Weighted cluster bounds for the extended Hubbard model of polydendralene

An infinite chain of C2H2 units is modelled by one π orbital on each of the sites A, B (carbon). Each cell's bonds, with the far end's cell offset in brackets, are of two types:
  α: A–B, with t = 2.6
  β: A–A(1), with t = 2.2
Coordination numbers are 3 for A, and 1 for B.

  H = Σ_bonds [−t T_ij + V q_i q_j] + Σ_sites (U/2) q_i²,

with T_ij = Σ_σ (c†_iσ c_jσ + h.c.) and q_i = n_i − 1. Here V = 1 and U = 5. Energies are in eV. There is n = 1 electron per site, and e is the ground-state energy per site. How well do clusters of 2 to 8 sites bound e from below?

Bounds are rounded outwards (lower ones down, upper ones up), and levels are rounded down unless marked “about”. Unless stated otherwise, gaps and percentages come from the printed numbers.

Single bonds. Sharing each site's terms equally among its bonds writes H as a sum of two-site operators h.
  α, 1 per cell (1 = A, 2 = B): h = −2.6 T_12 + q_1 q_2 + (5/6) q_1² + 2.5 q_2². Its covalent and even ionic singlets form [[0, −5.2], [−5.2, 7/3]]. With N = 0 to 4 electrons the lowest levels are 13/3, −1.0637, −4.1627, −1.0637 and 13/3.
  β, 1 per cell (1 = A, 2 = A): h = −2.2 T_12 + q_1 q_2 + (5/6)(q_1² + q_2²). Its covalent and even ionic singlets form [[0, −4.4], [−4.4, 2/3]]. The levels are 8/3, −41/30, −4.0793, −41/30 and 8/3.
The minima add, so e ≥ [−4.1627 − 4.0793]/2 = −4.1210.

Upper bounds come from trial states. Uncorrelated sites, filled at random so as to minimize just the on-site terms, have energy 0. A Hartree–Fock state with no appreciable local spins and about equal densities on equivalent sites gives e ≤ −1.98694. Matrix-product states of bond dimension 16, 40 and 100 give e ≤ −2.14347, −2.14604 and −2.14605. A gap is the distance from a lower bound to −2.14605, relative to the energy 2.14605 gained over the uncorrelated sites.

Anderson's clusters. Averaging a ground state over the lattice's symmetries keeps its energy and gives equivalent terms equal means. So if a cluster operator h has the same total coefficient, for each type of term, as one cell of H, then 2e = ⟨h⟩, which is at least the lowest level λ of h over all sectors of particle number and Sᶻ. Particle–hole symmetry makes a chemical potential unnecessary. A cluster's means refer to the lowest state of h, or to a mixture if there are several. The table gives the lower bound on e when each total is shared equally, and when the shares are optimized. Sites are named by position, so B1 is site B of cell 1.
row | sites | shape | bonds | largest sector | equal weights | optimized | gap | seconds
(a) | A0 B0 A1 | path | 1α 1β | 9 | −2.73224 | −2.63085 | 23% | <0.1
(b) | A0 B0 A1 B1 | path | 2α 1β | 36 | −2.58982 | −2.58982 | 21% | <0.1
(c) | A0 A1 B1 A2 | star | 1α 2β | 36 | −2.43933 | −2.19440 | 2.3% | <0.1
(d) | A0 B0 A1 B1 A2 | tree | 2α 2β | 100 | −2.44029 | −2.18456 | 1.8% | 0.2
(e) | A0 B0 A1 B1 A2 B2 | tree | 3α 2β | 400 | −2.33998 | −2.18118 | 1.6% | 0.4
(f) | A0 A1 B1 A2 B2 A3 | tree | 2α 3β | 400 | −2.38282 | −2.16847 | 1.0% | 0.3
(g) | A0 B0 A1 B1 A2 B2 A3 | tree | 3α 3β | 1225 | −2.34734 | −2.16196 | 0.74% | 2
(h) | A0 B0 A1 B1 A2 B2 A3 B3 | tree | 4α 3β | 4900 | −2.27399 | −2.16193 | 0.74% | 8
(i) | A0 A1 B1 A2 B2 A3 B3 A4 | tree | 3α 4β | 4900 | −2.33627 | −2.15490 | 0.41% | 7
With equal weights (d) and (g) each lose to some smaller cluster. Optimized, (c) with 4 sites beats every equal-weight row.

Number the sites as listed, from 1. Row (a) has bonds α 12, β 13. Its optimized weights round to
  h = −2.6 T_12 − 2.2 T_13 + 3.39 q_1² − 0.89 q_3² + 2.5 q_2² + q_1 q_2 + q_1 q_3.
With 0, 1, 2, … electrons the lowest levels are about 7.00, −0.66, −5.263, −5.262, −5.263, −0.66, 7.00. The proved minimum gives e ≥ −5.26278/2 = −2.63139. A separate certificate, not shown, has less rounded coefficients, and its own minimum over all particle numbers gives −2.63085.

Row (e) has bonds α 12 34 56, β 13 35. Its optimized weights round to
  h = −0.17(T_12 + T_56)/2 − 2.43 T_34 − 2.2(T_13 + T_35)/2 − 0.15(q_1² + q_5²)/2 + 2.65 q_3² + 0.16(q_2² + q_6²)/2 + 2.34 q_4² − 0.19(q_1 q_2 + q_5 q_6)/2 + 1.19 q_3 q_4 + (q_1 q_3 + q_3 q_5)/2.
The levels are about 7.00, 0.06, −4.18, −4.25, −4.31, −4.349, −4.362, −4.349, −4.31, −4.25, −4.18, 0.06, 7.00. The proved minimum gives e ≥ −4.36239/2 ≥ −2.18120. A separate certificate with less rounded coefficients gives −2.18118.

Row (f) has bonds α 23 45, β 12 24 46. Its optimized weights round to
  h = −2.6(T_23 + T_45)/2 − 1.09(T_12 + T_46)/2 − 1.11 T_24 − 0.04(q_1² + q_6²)/2 + 2.54(q_2² + q_4²)/2 + 2.5(q_3² + q_5²)/2 + (q_2 q_3 + q_4 q_5)/2 + 0.45(q_1 q_2 + q_4 q_6)/2 + 0.55 q_2 q_4.
The levels are about 7.00, 2.63, −0.89, −2.89, −4.311, −4.320, −4.337, −4.320, −4.311, −2.89, −0.89, 2.63, 7.00. The proved minimum gives e ≥ −4.33696/2 = −2.16848. A separate certificate with less rounded coefficients gives −2.16847.

Row (g) has bonds α 12 34 56, β 13 35 57. In its certificate, h is the sum over rows of the coefficient times the average of the operators.
operators | equal share | mean at equal shares (uncertified) | optimized coefficient, rounded
T_ij on α bonds, total −2.6:
  T_12 | 1/3 | 1.78 | −0.03
  T_34 | 1/3 | 1.68 | −1.29
  T_56 | 1/3 | 1.38 | −1.28
T_ij on β bonds, total −2.2:
  T_13 | 1/3 | 0.69 | −0.55
  T_35 | 1/3 | 0.61 | −1.11
  T_57 | 1/3 | 1.18 | −0.54
q_i² on A, total 2.5:
  q_1² | 1/4 | 0.38 | 0
  q_3² | 1/4 | 0.40 | 1.28
  q_5² | 1/4 | 0.42 | 1.25
  q_7² | 1/4 | 0.22 | −0.03
q_i² on B, total 2.5:
  q_2² | 1/3 | 0.34 | 0
  q_4² | 1/3 | 0.34 | 1.26
  q_6² | 1/3 | 0.27 | 1.24
q_i q_j on α bonds, total 1:
  q_1 q_2 | 1/3 | −0.31 | −0.02
  q_3 q_4 | 1/3 | −0.28 | 0.52
  q_5 q_6 | 1/3 | −0.20 | 0.5
q_i q_j on β bonds, total 1:
  q_1 q_3 | 1/3 | −0.07 | 0.24
  q_3 q_5 | 1/3 | −0.06 | 0.53
  q_5 q_7 | 1/3 | −0.16 | 0.23
The levels are about 7.00, 2.64, −0.87, −2.86, −4.278, −4.303, −4.326, −4.323, −4.326, −4.303, −4.278, −2.86, −0.87, 2.64, 7.00. The proved minimum gives e ≥ −4.32557/2 ≥ −2.16279. A separate certificate with less rounded coefficients gives −2.16196. Equal weights let ⟨T_57⟩ exceed ⟨T_35⟩ by 0.57, and the optimum brings both to about 0.68.

Reweighting (g) gains 0.18538, or 92% of its gap at equal weights. By the unrounded bounds of separate runs, reweighting only q_i² gives 34% of that gain, only T_ij gives 24% and only q_i q_j gives 11%. Reweighting all but q_i² gives 34%, all but T_ij gives 71% and all but q_i q_j gives 97%.

The gap 0.01591 of (g) splits among the terms of H by the difference of their uncertified means:
term | coefficient per site | mean in the bound | in the best trial state | part of the gap
T_ij on α bonds | −1.3 | 1.63248 | 1.66882 | −0.0472
T_ij on β bonds | −1.1 | 0.68288 | 0.62888 | 0.0594
q_i² on A | 1.25 | 0.37773 | 0.37723 | −0.0006
q_i² on B | 1.25 | 0.32027 | 0.32428 | 0.0050
q_i q_j on α bonds | 0.5 | −0.25322 | −0.26361 | −0.0052
q_i q_j on β bonds | 0.5 | −0.06890 | −0.05981 | 0.0045

Result: −2.15490 ≤ e ≤ −2.14605 eV, a gap of 0.41%. The lower bound comes from row (i), by a separate certificate that is not shown. The best mean-field energy found, −1.98694, is too high by 0.15911 to 0.16796.